Sharing the kinetic energy among the terms of the potential 0.25 ln r + 10r + r³

In the continuum in three dimensions, H = −∇² + V(r) (ħ = 1, mass ½), with V(r) = 0.25 ln r + 10r + r³. Bound the lowest level E for ℓ = 0, ℓ = 4 and ℓ = 6 by splitting H into three one-term problems. Errors, in brackets, are relative to the kinetic energy.

Bounds are rounded outwards (lower ones down, upper ones up), and the scaled levels ε are rounded down. Errors come from the printed numbers.

Give each term a share x of T = −∇². The lowest level of a sum is at least the sum of the lowest levels, which by scaling are 0.25[ε − ½ ln(0.25/x)] for 0.25 ln r, 10^(2/3) x^(1/3) ε for 10r and x^(3/5) ε for r³. Each ε is the level for coefficients of unit size. It depends on λ, where the centrifugal term is (λ² − ¼)/r². Validated node counts bound ε from below. The best shares make ⟨T⟩ equal in the pieces' own ground states. Next, λ²/r² can have its own shares y, so that a piece's kinetic part is proportional to x(−d²/dr² − 1/(4r²)) + yλ²/r², and its own λ is λ√(y/x). The best y make the pieces agree on ⟨1/r²⟩ too. Moments are uncertified, as is a piece's slack, which is its energy in the true state minus its lowest level. Errors are measured from the middle of the true level's interval.

For ℓ = 0, λ = 0.5, and the true level has 11.283511 < E < 11.283512, ⟨T⟩ ≈ 4.21 and ⟨1/r²⟩ ≈ 5.96. With ε = 1.04433, 2.3381 and 3.45056, equal shares give 0.297 + 7.525 + 1.785, or E ≥ 9.60 (40%), and ⟨T⟩ ≈ 0.375, 7.52 and 3.21. Shares 0.0298, 0.7992 and 0.171 give −0.0048 + 10.0712 + 1.1959, or E ≥ 11.262 (0.51%), with ⟨T⟩ ≈ 4.19, 4.20 and 4.20, and ⟨1/r²⟩ ≈ 6.82, 6.06 and 5.29. With both kinds of share:
term | x | y | own λ | ε | level | ⟨1/r²⟩ | share of slack
0.25 ln r | 0.025 | 0.0386 | 0.62129 | 1.13844 | −0.0032 | 5.96 | 11%
10r | 0.785 | 0.8264 | 0.51302 | 2.35272 | 10.0738 | 5.96 | 18%
r³ | 0.19 | 0.135 | 0.42146 | 3.24667 | 1.1986 | 5.96 | 71%
This sums to E ≥ 11.269 (0.34%), so y removes 33% of the error. The radial function exp(−½(r/b)²) has ⟨H⟩ ≈ 1.5/b² + 0.00456125 + 0.25 ln b + 11.2838b + 2.25676b³. At b = 0.597 that is 4.2086 − 0.1244 + 6.7364 + 0.4802, so E ≤ 11.301 (0.42%). The radial function exp(−½(r/b)^1.8) has ⟨H⟩ ≈ 1.2412153/b² + 0.0252452 + 0.25 ln b + 12.355282b + 3.077456b³. At b = 0.543 that is 4.209664 − 0.127416 + 6.708918 + 0.492710, so E ≤ 11.28388 (0.0088%).

For ℓ = 4, λ = 4.5, and the true level has 31.78847 < E < 31.78848, ⟨T⟩ ≈ 13.1 and ⟨1/r²⟩ ≈ 0.533. With ε = 2.49711, 5.79442 and 15.5358, equal shares give 0.66 + 18.65 + 8.04, or E ≥ 27.3 (34%), and ⟨T⟩ ≈ 0.375, 18.6 and 14.5. Shares 0.00953, 0.56447 and 0.426 give 0.2159 + 22.2275 + 9.3106, or E ≥ 31.754 (0.26%), with ⟨T⟩ ≈ 13.1, 13.1 and 13.1, and ⟨1/r²⟩ ≈ 0.559, 0.543 and 0.520. With both kinds of share:
term | x | y | own λ | ε | level | ⟨1/r²⟩
0.25 ln r | 0.0056 | 0.0104 | 6.1325 | 2.76959 | 0.21756 | 0.532
10r | 0.47 | 0.5846 | 5.0187 | 6.16173 | 22.23661 | 0.534
r³ | 0.5244 | 0.405 | 3.9547 | 13.7409 | 9.32852 | 0.533
This sums to E ≥ 31.7826 (0.045%), so y removes 83% of the error. The radial function r⁴ exp(−½(r/b)²) has ⟨H⟩ ≈ 5.5/b² + 0.2013866 + 0.25 ln b + 22.925799b + 13.755479b³. At b = 0.647 that is 13.138752 + 0.092534 + 14.832992 + 3.725534, so E ≤ 31.7899 (0.011%).

For ℓ = 6, λ = 6.5, and the true level has 41.311210 < E < 41.311211, ⟨T⟩ ≈ 17.8 and ⟨1/r²⟩ ≈ 0.364. With ε = 2.82191, 7.1559 and 22.4001, equal shares give 0.74 + 23.03 + 11.59, or E ≥ 35.3 (34%), and ⟨T⟩ ≈ 0.375, 23.0 and 20.9. Shares 0.00705, 0.493 and 0.49995 give 0.2594 + 26.2390 + 14.7777, or E ≥ 41.276 (0.20%), with ⟨T⟩ ≈ 17.7, 17.7 and 17.7, and ⟨1/r²⟩ ≈ 0.378, 0.370 and 0.358. With both kinds of share:
term | x | y | own λ | ε | level | ⟨1/r²⟩
0.25 ln r | 0.0039 | 0.00752 | 9.0259 | 3.12224 | 0.2604995 | 0.365
10r | 0.39 | 0.50848 | 7.4219 | 7.74091 | 26.2510626 | 0.365
r³ | 0.6061 | 0.484 | 5.8085 | 19.9804 | 14.7955376 | 0.364
This sums to E ≥ 41.3070 (0.024%), so y removes 88% of the error. The radial function r⁶ exp(−½(r/b)²) has ⟨H⟩ ≈ 7.5/b² + 0.243345 + 0.25 ln b + 26.933806b + 21.547045b³. At b = 0.65 that is 17.751479 + 0.135649 + 17.506974 + 5.917357, so E ≤ 41.31146 (0.0014%).